Exactly solvable pieces for the spin-3/2 Heisenberg model on a modulated simple cubic lattice, J = (1, 2/3, 1/2, 1)

Spins 3/2 sit on an infinite simple cubic lattice with a periodic pattern of couplings. Its 3D cell has two sites (A1, A2), and A2(0,1,0) is A2 shifted by (0,1,0) cells. Each cell's six bonds form four classes of equivalent bonds:
class 1, J₁ = 1: A1–A2 (making dimers)
class 2, J₂ = 2/3: A1–A2(0,1,0), A1–A2(−1,0,−1) (making chains)
class 3, J₃ = 1/2: A1–A2(0,0,−1), A1–A2(−1,1,0) (making chains)
class 4, J₄ = 1: A1–A2(−1,1,−1) (making dimers)
At these couplings classes 1 and 4 are also equivalent to each other, but only symmetries that keep each class are used.
H = Σ J Sᵢ·Sⱼ counts each bond once, with ħ = 1. Bound the ground-state energy per site, e.

Decimal bounds are rounded outwards (lower ones down, upper ones up). Gaps and percentages come from the printed numbers.

Let cₖ be the mean of ⟨S·S⟩ over class k. The classes have 1/2, 1, 1 and 1/2 bonds per site, so e = (1/2)c₁ + (2/3)c₂ + (1/2)c₃ + (1/2)c₄. An operator inequality on a small piece, averaged over its symmetry copies, constrains c₁, c₂, c₃ and c₄ in any state. Minimizing e under such constraints gives a lower bound. A piece's sites are numbered as listed, and a sum of spins shares its letter with its quantum number.

Single bonds allow −15/4 ≤ c₁, c₂, c₃, c₄ ≤ 9/4, so e ≥ −65/8, with the optimum c = (−15/4, −15/4, −15/4, −15/4).

Stars.
(a) On the four-arm star {A1, A2, A2(0,1,0), A2(−1,0,−1), A2(−1,1,−1)}, K = S₂+S₃+S₄+S₅ and T = S₁+K give S₁·K = (1/2)T(T+1) − (1/2)K(K+1) − 15/8, with minimum −21/2 at (K, T) = (6, 9/2) (next −9 at (5, 7/2), then −15/2 at (4, 5/2)). Its bonds 1–2 (class 1), 1–3, 1–4 (class 2) and 1–5 (class 4) give c₁ + 2c₂ + c₄ ≥ −21/2, which the last optimum's −15 violates.
(b) The four-arm star {A1, A2, A2(0,0,−1), A2(−1,1,0), A2(−1,1,−1)} has the levels of (a). Its bonds 1–2 (class 1), 1–3, 1–4 (class 3) and 1–5 (class 4) give c₁ + 2c₃ + c₄ ≥ −21/2, which the last optimum's −15 violates.
(c) On the six-arm star {A1, A2, A2(0,1,0), A2(0,0,−1), A2(−1,1,0), A2(−1,0,−1), A2(−1,1,−1)}, K = S₂+…+S₇ and T = S₁+K give S₁·K = (1/2)T(T+1) − (1/2)K(K+1) − 15/8, with minimum −15 at (K, T) = (9, 15/2) (next −27/2 at (8, 13/2), then −12 at (7, 11/2)). Its bonds 1–2 (class 1), 1–3, 1–6 (class 2), 1–4, 1–5 (class 3) and 1–7 (class 4) give c₁ + 2c₂ + 2c₃ + c₄ ≥ −15, which the last optimum's −45/2 violates.
By (a), (b) and (c), e = (1/4)(c₁ + 2c₂ + c₄) + (1/6)(c₁ + 2c₃ + c₄) + (1/12)(c₁ + 2c₂ + 2c₃ + c₄) ≥ −21/8 − 7/4 − 5/4 = −45/8, now at c = (−9/4, −9/4, −9/4, −15/4).

Complete multipartite pieces.
(d) On the square {A1, A1(1,0,0), A2(0,1,0), A2(0,0,−1)} (opposite corners first), K = S₁+S₂, L = S₃+S₄ and T = K+L give K·L = (1/2)T(T+1) − (1/2)L(L+1) − (1/2)K(K+1), with minimum −12 at (K, L, T) = (3, 3, 0) (next −11 at (3, 3, 1)). Its bonds 1–3, 2–4 (class 2) and 1–4, 2–3 (class 3) give 2c₂ + 2c₃ ≥ −12, which the last optimum's −9 satisfies.
They gain nothing, as c = (−9/4, −9/4, −9/4, −15/4) still satisfies all 3 inequalities kept for these pieces. The others are c₁ + 2c₂ + c₄ ≥ −12, from equal weights on the square {A1, A1(0,1,0), A2(0,1,0), A2(−1,1,−1)} (opposite corners first); and c₁ + 2c₃ + c₄ ≥ −12, from equal weights on the square {A1, A1(0,0,1), A2, A2(−1,1,0)} (opposite corners first).

Trial states give upper bounds.
Put A2 down and A1 up in every cell. Then 1 of 1, 2 of 2, 2 of 2 and 1 of 1 bonds are antiparallel, so c = (−9/4, −9/4, −9/4, −9/4) and e ≤ −39/8 = −4.875.
On each antiparallel bond, with i up and j down, now apply exp(−2iθ SˣᵢSʸⱼ), and write s = sin θ, u = cos θ. These gates commute, and a partner of spin S shortens a site's mean spin by u^(2S). Summing 2S over a site's partners gives m = 18. With g = uᵐ⁻¹, a gated bond's ⟨S·S⟩ is multiplied by gᵢgⱼ + s(gᵢ + gⱼ):
  c₁ = −(9/4)u³⁴ − (9/2)su¹⁷
  c₂ = −(9/4)u³⁴ − (9/2)su¹⁷
  c₃ = −(9/4)u³⁴ − (9/2)su¹⁷
  c₄ = −(9/4)u³⁴ − (9/2)su¹⁷
At s = 0.06, c ≈ (−2.37804, −2.37804, −2.37804, −2.37804) and e ≤ −5.1524.

Each row keeps the pieces above it, except in the last column. Gaps run from the exact fractions above to the −5.1524 of the gated state, relative to its magnitude.
pieces added | inequalities kept for these pieces (the strongest for each left side) | e ≥ | gap | e ≥ from these and single bonds
single bonds | 8 | −8.1250 | 58% | −8.1250
stars | 28 | −5.6250 | 9.2% | −5.6250
complete multipartite pieces | 3 | −5.6250 | 9.2% | −6.5000
The last column also rests on:
  for complete multipartite pieces, e = (1/24)(2c₂ + 2c₃) + (7/24)(c₁ + 2c₂ + c₄) + (5/24)(c₁ + 2c₃ + c₄) ≥ −1/2 − 7/2 − 5/2 = −13/2
Of the inequalities kept in all rows together, 25 aren't printed above, as no bound in the table needs them.

So −5.6250 ≤ e ≤ −5.1524. The gated state leaves slack 0.9878 in (a), 0.9878 in (b) and 0.7318 in (c). Multiplied by 1/4, 1/6 and 1/12, that is 52%, 35% and 13% of the gap of 0.4726. With e ≤ −5.1524, single bonds and the lettered inequalities force c₁ ≤ 0.586; −3.668 ≤ c₂ ≤ −0.978; −3.196 ≤ c₃ ≤ −0.804; c₄ ≤ 0.586.

Varying J₄ alone also uses:
  c₁ + 2c₂ ≥ −33/4, from equal weights on the three-arm star {A1, A2, A2(0,1,0), A2(−1,0,−1)}
  c₁ + c₂ + 2c₃ ≥ −21/2, from equal weights on the four-arm star {A1, A2, A2(0,1,0), A2(0,0,−1), A2(−1,1,0)}
The bound is then a broken line:
J₄ | optimal c | e ≥
0 to 1 | (−15/4, −9/4, −9/4, −9/4) | −9/2 − (9/8)J₄
1 to 2 | (−9/4, −9/4, −9/4, −15/4) | −15/4 − (15/8)J₄